Whole electrons as constraints: doublet BH⁻ as its bond stretches, (5e, 5o)

The bond length is set to r = 1.29, 2.6, 3.2 and 4.1 Å. At each point H is the Coulomb Hamiltonian of 5 electrons in the 5 active orbitals of a ²B₁ CASSCF/6-31G solution, with 1 inner orbital (1 a₁) kept full. This finite model is defined by its integrals in double precision, and its lower bounds say nothing about the continuum.

The active orbitals are rotated to diagonalize their Löwdin population on one side of the bond, A (B), assigned to A if that exceeds ½, and made natural within each side. At 4.1 Å, A has orbitals 1, 2, 3 and 4 of these (C2v labels):
1 (a₁): B 2sσ
2 (b₁): B 2pπ
3 (a₁): B 2pσ
4 (b₂): B 2pπ
5 (a₁): H 1sσ

E(r) is H's lowest doublet eigenvalue, in millihartree (mEh) from −25.084 hartree, and the stretching energy is E(4.1 Å) − E(1.29 Å). Do the density-matrix lower bounds share out fractions of an electron, and what does it buy to forbid that?

Energy bounds are rounded outwards (lower ones down, upper ones up). The gaps and percentages that follow come from the printed numbers, and are rounded up where marked ≤.

⟨H⟩ is linear in the one- and two-electron density matrices (the moments), so its minimum under conditions that every state obeys is a lower bound, here certified in interval arithmetic. The minimizing moments are called the optimum. With annihilators a, occupations n = a†a and their total N, ⟨B†B⟩ ≥ 0 for any linear combination B of monomials aa (D), a†a† (Q) or a†a (G). For aaa (T1) or a†aa (T2), the three-electron terms cancel in ⟨B†B + BB†⟩ ≥ 0. With S_z = S = 1/2, the sum rules are ⟨X(N↑ − 3)⟩ = ⟨X(N↓ − 2)⟩ = ⟨XS₊⟩ = 0 for X = 1 or a†a.

A count K, meaning a sum of occupations with integer coefficients, has integer eigenvalues, so ⟨(K − j)(K − j − 1)⟩ ≥ 0 for every whole j. This cut is linear in the moments. It says that if ⟨K⟩ has the fractional part f, then K's variance is at least f(1 − f), where G only asks for 0.

Full CI gives a numerically exact trial state Ψ, and a stretching energy of 99.397 mEh. Each lower bound below is followed by its gap to the trial energy, as a share of that. N_A counts the active electrons on A, and is listed by its mean and variance (rounded and uncertified).
r | E ≤ | N_A in Ψ | E ≥ by DQG | its N_A | E ≥ by DQG+T1+T2 | its N_A
1.29 Å | 0.470 | 3.859, 0.397 | −2.64 (3.1%) | 3.859, 0.388 | 0.467 (0.0030%) | 3.859, 0.397
2.6 Å | 52.590 | 3.569, 0.265 | 50.14 (2.5%) | 3.573, 0.263 | 52.589 (≤ 0.0011%) | 3.569, 0.265
3.2 Å | 74.648 | 3.517, 0.254 | 72.27 (2.4%) | 3.522, 0.253 | 74.647 (≤ 0.0011%) | 3.517, 0.254
4.1 Å | 99.867 | 3.569, 0.245 | 97.21 (2.7%) | 3.580, 0.244 | 99.864 (0.0030%) | 3.569, 0.245
At 4.1 Å neither optimum clearly breaks the cut for N_A, but other counts can still be too sharp.

At 4.1 Å, Ψ has the leading weights |21101⟩ 0.552, |21002⟩ 0.413, |01121⟩ 0.016, |01022⟩ 0.013 (digits are occupations), and the mean occupations 1.93, 1.00, 0.58, 0.06, 1.43. The DQG optimum has 1.92, 1.00, 0.58, 0.09, 1.42. A search over coefficients 0 and ±1 now adds, at first one at a time, cuts that are violated by over 0.001 (n with no arrow counts both spins). Each line describes the optimum under the cuts above it, only the first few are shown, and a sum marked ≈ was taken before rounding. From DQG, each line's cut is the best of up to six tried.

From DQG, where E ≥ 97.21:
K = n₁↓ + n₂ + n₅↓ − n₁↑ has the mean 1.790 and the variance 0.153, below 0.790×0.210 = 0.166 (in Ψ, 1.783 and 0.170). Imposing ⟨(K − 1)(K − 2)⟩ ≥ 0 gives E ≥ 97.27, with 2.3% of the gap closed.
K = n₃↑ + n₅ has the mean 1.8124 and the variance 0.1437, below 0.8124×0.1876 = 0.1524 (in Ψ, 1.8119 and 0.1621). Imposing ⟨(K − 1)(K − 2)⟩ ≥ 0 gives E ≥ 97.39, with 6.8% of the gap closed so far.
K = n₁↑ + n₃ + n₅ has the mean 2.963 and the variance 0.023, below 0.963×0.037 = 0.036 (in Ψ, 2.976 and 0.034). Imposing ⟨(K − 2)(K − 3)⟩ ≥ 0 gives E ≥ 97.45, with 9.0% of the gap closed so far.
K = n₁↑ + n₂↓ + n₅ − n₁↓ has the mean 1.4570 and the variance 0.2405, below 0.4570×0.5430 = 0.2482 (in Ψ, 1.4548 and 0.2488). Imposing ⟨(K − 1)(K − 2)⟩ ≥ 0 gives E ≥ 97.47, with 9.8% of the gap closed so far.
K = n₁↓ + n₅↓ − n₁↑ has the mean 0.7910 and the variance 0.1592, below 0.7910×0.2090 = 0.1653 (in Ψ, 0.7830 and 0.1701). Imposing ⟨K(K − 1)⟩ ≥ 0 gives E ≥ 97.53, with 12% of the gap closed so far.

At 2.6 Å, the orbitals are 1 [B 2sσ, a₁], 2 [B 2pπ, b₁], 3 [B 2pσ, a₁], 4 [B 2pπ, b₂] and 5 [H 1sσ, a₁], with the first 4 on A. Ψ has the leading weights |21101⟩ 0.532, |21002⟩ 0.423, |01121⟩ 0.016, |01022⟩ 0.014, and the mean occupations 1.93, 1.00, 0.58, 0.06, 1.43. The DQG optimum has 1.92, 1.00, 0.58, 0.08, 1.43.

From DQG, where E ≥ 50.14:
K = n₁↑ + n₂ + n₄ has the mean 2.0365 and the variance 0.0302, below 0.0365×0.9635 = 0.0352 (in Ψ, 2.0263 and 0.0335). Imposing ⟨(K − 2)(K − 3)⟩ ≥ 0 gives E ≥ 50.17, with 1.2% of the gap closed.
K = n₁ + n₃↓ + n₄ has the mean 2.2393 and the variance 0.1775, below 0.2393×0.7607 = 0.1820 (in Ψ, 2.2416 and 0.1903). Imposing ⟨(K − 2)(K − 3)⟩ ≥ 0 gives E ≥ 50.18, with 1.6% of the gap closed so far.
K = n₁↓ + n₅↓ − n₁↑ has the mean 0.7566 and the variance 0.1821, below 0.7566×0.2434 = 0.1842 (in Ψ, 0.7491 and 0.1884). Imposing ⟨K(K − 1)⟩ ≥ 0 gives E ≥ 50.19, with 2.0% of the gap closed so far.
K = n₂ + n₅↑ has the mean 1.6658 and the variance 0.2210, below 0.6658×0.3342 = 0.2225 (in Ψ, 1.6816 and 0.2170). Imposing ⟨(K − 1)(K − 2)⟩ ≥ 0 gains next to nothing.
K = n₁↓ + n₃↓ + n₄↑ has the mean 1.2480 and the variance 0.1851, below 0.2480×0.7520 = 0.1865 (in Ψ, 1.2455 and 0.1854). Imposing ⟨(K − 1)(K − 2)⟩ ≥ 0 gives E ≥ 50.20, with 2.4% of the gap closed so far.

The lower bounds after up to 21 such cuts each (at most 12 a round), with the share of each gap that the cut for N_A alone closes, and that all of them close (– if the search found none violated by over 0.001 at the start, or there was no gap):
r | DQG and cuts | N_A alone | all cuts | DQG+T1+T2 and cuts | N_A alone | all cuts
1.29 Å | −2.61 (3.1%) | – | 1.0% | 0.467 (0.0030%) | – | –
2.6 Å | 50.20 (2.4%) | – | 2.4% | 52.589 (≤ 0.0011%) | – | –
3.2 Å | 72.41 (2.3%) | – | 5.9% | 74.647 (≤ 0.0011%) | – | –
4.1 Å | 97.60 (2.3%) | – | 15% | 99.864 (0.0030%) | – | –

At 4.1 Å, DQG with cuts (5.6 s, the whole search included) is still looser than DQG+T1+T2 without (0.6 s). In this orbital space the stretching energy is at least 97.21 − 0.470 = 96.74 mEh by DQG, and at least 99.864 − 0.470 = 99.394 by DQG+T1+T2.